Anderson's cluster bound for the Ising model in a tilted field on the infinite simple cubic lattice

Each site is bonded to its six nearest neighbours. With Pauli matrices, H = Σ J ZᵢZⱼ − Σ h Xᵢ − Σ b Zᵢ. Enclose the ground-state energy per site, e₀, for
  (a) J = −1; h = 2; b = 1
  (b) J = −1; h = 6; b = 2

Bounds are rounded outwards (lower ones down, upper ones up). Percentages come from the rounded numbers as printed.

(a) The lattice contains a square, with bonds 1–2, 1–4, 2–3, 3–4. Let K be the same model on this cluster, with J = −3; h = 2; b = 1. Its couplings total ΣJ = −12, Σh = 8, Σb = 4, which is what H has for 4 sites, counting half of each bond at a site. The lattice's symmetries reach every site and every bond, so all copies of K add up to a multiple of H. Hence e₀ is at least K's lowest level divided by that number of sites.

No off-diagonal element is positive, so by Perron–Frobenius some ground state is nonnegative and has every symmetry. Up to the site permutations (1 2 3 4) and (1 3), the amplitudes (with their weights) are ψ₁ on ↑↑↑↑ (1), ψ₂ on ↓↑↑↑ (4), ψ₃ on ↓↓↑↑ (4), ψ₄ on ↓↑↓↑ (2), ψ₅ on ↓↓↓↑ (4), ψ₆ on ↓↓↓↓ (1). The weight w counts the configurations that share an amplitude. K is symmetric for the squared norm Σ wψ², and ⟨K⟩ = Σ wψ(Kψ)/Σ wψ². On the amplitudes, K acts as
  (Kψ)₁ = −16ψ₁ − 8ψ₂
  (Kψ)₂ = −2ψ₁ − 2ψ₂ − 4ψ₃ − 2ψ₄
  (Kψ)₃ = −4ψ₂ − 4ψ₅
  (Kψ)₄ = −4ψ₂ + 12ψ₄ − 4ψ₅
  (Kψ)₅ = −4ψ₃ − 2ψ₄ + 2ψ₅ − 2ψ₆
  (Kψ)₆ = −8ψ₅ − 8ψ₆
For any positive ψ, the lowest level is a weighted average of the entry-by-entry ratios Kψ/ψ, as the overlap of ψ with that nonnegative ground state shows. So the least ratio is a lower bound (Barta). ψ = (75, 11, 3, 2, 1, 1) gives Kψ = (−1288, −188, −48, −24, −16, −16), so e₀ ≥ (−1288/75)/4 = −322/75 ≥ −4.2934.

For an upper bound, give every site the unnormalized amplitudes (7, 1) on ↑, ↓, with ⟨Z⟩ = 24/25 and ⟨X⟩ = 7/25. With 3 bonds per site, e₀ ≤ −3·(24/25)·(24/25) − 2·(7/25) − 24/25 = −4.2848.

Hence −4.2934 ≤ e₀ ≤ −4.2848, a gap of 0.20% of the trial energy's depth below the spectrum's mean (at 0).

(b) The lattice contains a star with six arms, with bonds 1–2, 1–3, 1–4, 1–5, 1–6, 1–7. Let K be the same model on this cluster, with J = −3; h = 18 on site 1 and 3 elsewhere; b = 6 on site 1 and 1 elsewhere. Its couplings total ΣJ = −18, Σh = 36, Σb = 12, which is what H has for 6 sites.

Up to the site permutations (2 3 4 5 6 7) and (2 3), the amplitudes (with their weights) are ψ₁ on ↑↑↑↑↑↑↑ (1), ψ₂ on ↓↑↑↑↑↑↑ (1), ψ₃ on ↑↓↑↑↑↑↑ (6), ψ₄ on ↓↓↑↑↑↑↑ (6), ψ₅ on ↑↓↓↑↑↑↑ (15), ψ₆ on ↓↓↓↑↑↑↑ (15), ψ₇ on ↑↓↓↓↑↑↑ (20), ψ₈ on ↓↓↓↓↑↑↑ (20), ψ₉ on ↑↓↓↓↓↑↑ (15), ψ₁₀ on ↓↓↓↓↓↑↑ (15), ψ₁₁ on ↑↓↓↓↓↓↑ (6), ψ₁₂ on ↓↓↓↓↓↓↑ (6), ψ₁₃ on ↑↓↓↓↓↓↓ (1), ψ₁₄ on ↓↓↓↓↓↓↓ (1). Now
  (Kψ)₁ = −30ψ₁ − 18ψ₂ − 18ψ₃
  (Kψ)₂ = −18ψ₁ + 18ψ₂ − 18ψ₄
  (Kψ)₃ = −3ψ₁ − 22ψ₃ − 18ψ₄ − 15ψ₅
  (Kψ)₄ = −3ψ₂ − 18ψ₃ + 14ψ₄ − 15ψ₆
  (Kψ)₅ = −6ψ₃ − 14ψ₅ − 18ψ₆ − 12ψ₇
  (Kψ)₆ = −6ψ₄ − 18ψ₅ + 10ψ₆ − 12ψ₈
  (Kψ)₇ = −9ψ₅ − 6ψ₇ − 18ψ₈ − 9ψ₉
  (Kψ)₈ = −9ψ₆ − 18ψ₇ + 6ψ₈ − 9ψ₁₀
  (Kψ)₉ = −12ψ₇ + 2ψ₉ − 18ψ₁₀ − 6ψ₁₁
  (Kψ)₁₀ = −12ψ₈ − 18ψ₉ + 2ψ₁₀ − 6ψ₁₂
  (Kψ)₁₁ = −15ψ₉ + 10ψ₁₁ − 18ψ₁₂ − 3ψ₁₃
  (Kψ)₁₂ = −15ψ₁₀ − 18ψ₁₁ − 2ψ₁₂ − 3ψ₁₄
  (Kψ)₁₃ = −18ψ₁₁ + 18ψ₁₃ − 18ψ₁₄
  (Kψ)₁₄ = −18ψ₁₂ − 18ψ₁₃ − 6ψ₁₄
ψ = (87, 30, 35, 15, 15, 8, 7, 5, 4, 4, 3, 3, 2, 3) gives Kψ = (−3780, −1296, −1526, −630, −648, −340, −303, −204, −166, −142, −90, −129, −72, −108), so e₀ ≥ (−218/5)/6 = −109/15 ≥ −7.2667.

For an upper bound, give every site the unnormalized amplitudes (5, 2) on ↑, ↓, with ⟨Z⟩ = 21/29 and ⟨X⟩ = 20/29. With 3 bonds per site, e₀ ≤ −3·(21/29)·(21/29) − 6·(20/29) − 2·(21/29) = −6021/841 ≤ −7.1593.

Hence −7.2667 ≤ e₀ ≤ −7.1593, a gap of 1.5% of the trial energy's depth below the spectrum's mean (at 0).